Bounds on the charge gap of a C₈H₆ hydrocarbon with one triangle and one hexagon in the Pariser–Parr–Pople model

The molecule is C₈H₆, with the SMILES C=C1c2ccccc21. Its eight carbons, numbered in that order, have one π orbital each, and the nine bonds are 1–2–…–8, 2–8 and 3–8. The Hamiltonian is H = −t Σ hᵢⱼ + U Σ nᵢ↑nᵢ↓ + Σ Vᵢⱼ(nᵢ − 1)(nⱼ − 1), where hᵢⱼ = Σσ (c†ᵢσ cⱼσ + h.c.) hops along a bond. Here t = 2.4 eV and U = 11.26 eV. The geometry is idealized as flat, with bonds of 1.4 Å, regular rings and radial bonds from the rings. The last sum has each pair of atoms once. At r Å apart, Vᵢⱼ is Ohno's form U/√(1 + (Ur/14.4)²) rounded to 0.01 eV, which at the shortest distances gives 7.59 eV at 1.40 Å, 5.25 eV at 2.425 Å and 4.81 eV at 2.705 Å.

E(N) is the lowest energy of this finite lattice model with N π electrons and any spin. We bound Δ = E(9) + E(7) − 2E(8), the model's ionization energy less its electron affinity.

Bounds are rounded outwards (lower ones down, upper ones up). Differences and percentages come from the printed numbers.

The Hückel levels are −5.9973, −3.5902, −2.4000, −1.0199, 1.8177, 2.4000, 3.9898 and 4.8000 eV, so eight free electrons close a shell below a gap of 2.8376 eV. Atom by atom, the frontier orbitals are (0.74, 0.32, −0.30, −0.14, 0.25, 0.25, −0.14, −0.30) at −1.0199 eV and (0.44, −0.34, −0.09, 0.50, −0.29, −0.29, 0.50, −0.09) at 1.8177 eV. The interaction alone is least for occupations such as 11111110, 11111111 and 21111111, with 7, 8 and 9 electrons.

energy | N = 7 | N = 8 | N = 9 | second difference
free electrons | −24.9949 | −26.0148 | −24.1971 | 2.8376
least interaction energy | 0 | 0 | 11.26 | 11.26
best determinant found (upper bounds) | −19.823 | −17.710 | −7.700 | 7.897
Lanczos vector (upper bounds) | −20.646 | −18.846 | −8.557 | 8.489

The Lanczos vectors have spins 1/2, 0 and 1/2. To prove Δ > 0, lower bounds on E(7) and E(9) must add up to more than 2×(−18.846) = −37.692 eV. For each N we minimize ⟨H⟩ over moments for which ⟨A†B⟩ is a positive semidefinite matrix and ⟨A†(Σnᵢ − N)⟩ = 0, averaging over the symmetry (3↔8, 4↔7, 5↔6), and verify the dual solution in interval arithmetic. For N = 7 and 9 every multiplet has a member with total Sᶻ = ½, so that is fixed too. Rung 0 draws A and B from 1, cᵢσ, nᵢ, nᵢ↑nᵢ↓, cᵢ↑cᵢ↓ and the spins Sᵢ, and each later rung adds a family, all together with adjoints, spin-rotated images and i ↔ j.

rung | added | most moments | seconds | E(7) ≥ | E(8) ≥ | E(9) ≥ | Δ ≥ | Δ ≤
0 | – | 214 | 0.4 | −26.401 | −25.741 | −14.158 | −2.867 | 22.279
1 | nᵢ↓cᵢ↑ on the 8 atoms | 304 | 0.5 | −24.020 | −22.076 | −12.035 | 1.637 | 14.949
2 | c†c and cc on all 28 pairs (the D, Q and G conditions) | 1804 | 40 | −20.858 | −19.076 | −8.829 | 8.005 | 8.949
3 | Sᶻᵢcⱼ↑ + S⁻ᵢcⱼ↓ on the 9 bonds | 2045 | 46 | −20.852 | −19.068 | −8.827 | 8.013 | 8.933
4 | nᵢcⱼ↑ on the 9 bonds | 2496 | 67 | −20.834 | −19.055 | −8.798 | 8.060 | 8.907
5 | c†ⱼ↓cᵢ↑cᵢ↓ on the 9 bonds | 3122 | 79 | −20.815 | −19.031 | −8.766 | 8.111 | 8.859
6 | Sᶻᵢcₖ↑ + S⁻ᵢcₖ↓ on the 10 pairs i, k two bonds apart | 4090 | 130 | −20.796 | −19.005 | −8.745 | 8.151 | 8.807

Rung 1 is the first to prove Δ > 0. By the last, eight electrons are favoured over both 7 and 9 for every chemical potential between −18.846 + 20.796 = 1.950 and −8.745 + 18.846 = 10.101 eV. From rung 2 on, the interaction provably widens the free gap of 2.8376 eV. Rung 2 shows that the determinants' 7.897 eV is too low. The last brackets on the three energies are 0.150, 0.159 and 0.188 eV wide, which makes that on Δ 0.656 eV wide, or 7.7% of the trial states' |Δ|.

Rung 4 gives these bounds when it is told less about the sector.

rung 4 with | E(7) ≥ | E(8) ≥ | E(9) ≥ | Δ ≥ | Δ ≤
no condition on Sᶻ | −20.913 | −19.055 | −8.923 | 7.856 | 8.907
only ⟨Σnᵢ⟩ = N | −20.914 | −19.055 | −8.928 | 7.850 | 8.907

These are some of the last rung's uncertified moments, with the symmetry-averaged trial states' in brackets.

moment | N = 7 | N = 8 | N = 9
⟨n₁⟩ | 0.780 (0.780) | 1.097 (1.101) | 1.372 (1.381)
⟨n₂⟩ | 0.814 (0.810) | 0.998 (0.998) | 1.008 (1.010)
⟨n₃⟩ | 0.878 (0.876) | 0.944 (0.945) | 0.977 (0.954)
⟨n₄⟩ | 0.956 (0.958) | 1.019 (1.016) | 1.247 (1.277)
⟨n₅⟩ | 0.869 (0.871) | 0.990 (0.990) | 1.086 (1.073)
Σ⟨nᵢ↑nᵢ↓⟩ | 1.097 (1.145) | 1.541 (1.584) | 2.137 (2.215)

For the plain Hubbard model on the same graph, in units of t, rung 4 gives:

model | E(7) | E(8) | E(9) | Δ ≥ | trial Δ | Δ ≤
Hubbard, U = 1t | [−9.088, −9.074] | [−8.971, −8.953] | [−7.674, −7.656] | 1.144 | 1.176 | 1.212
Hubbard, U = 2t | [−8.024, −7.967] | [−7.425, −7.354] | [−5.576, −5.491] | 1.108 | 1.250 | 1.392
Hubbard, U = 4t | [−6.564, −6.374] | [−5.210, −5.011] | [−2.206, −1.881] | 1.252 | 1.767 | 2.165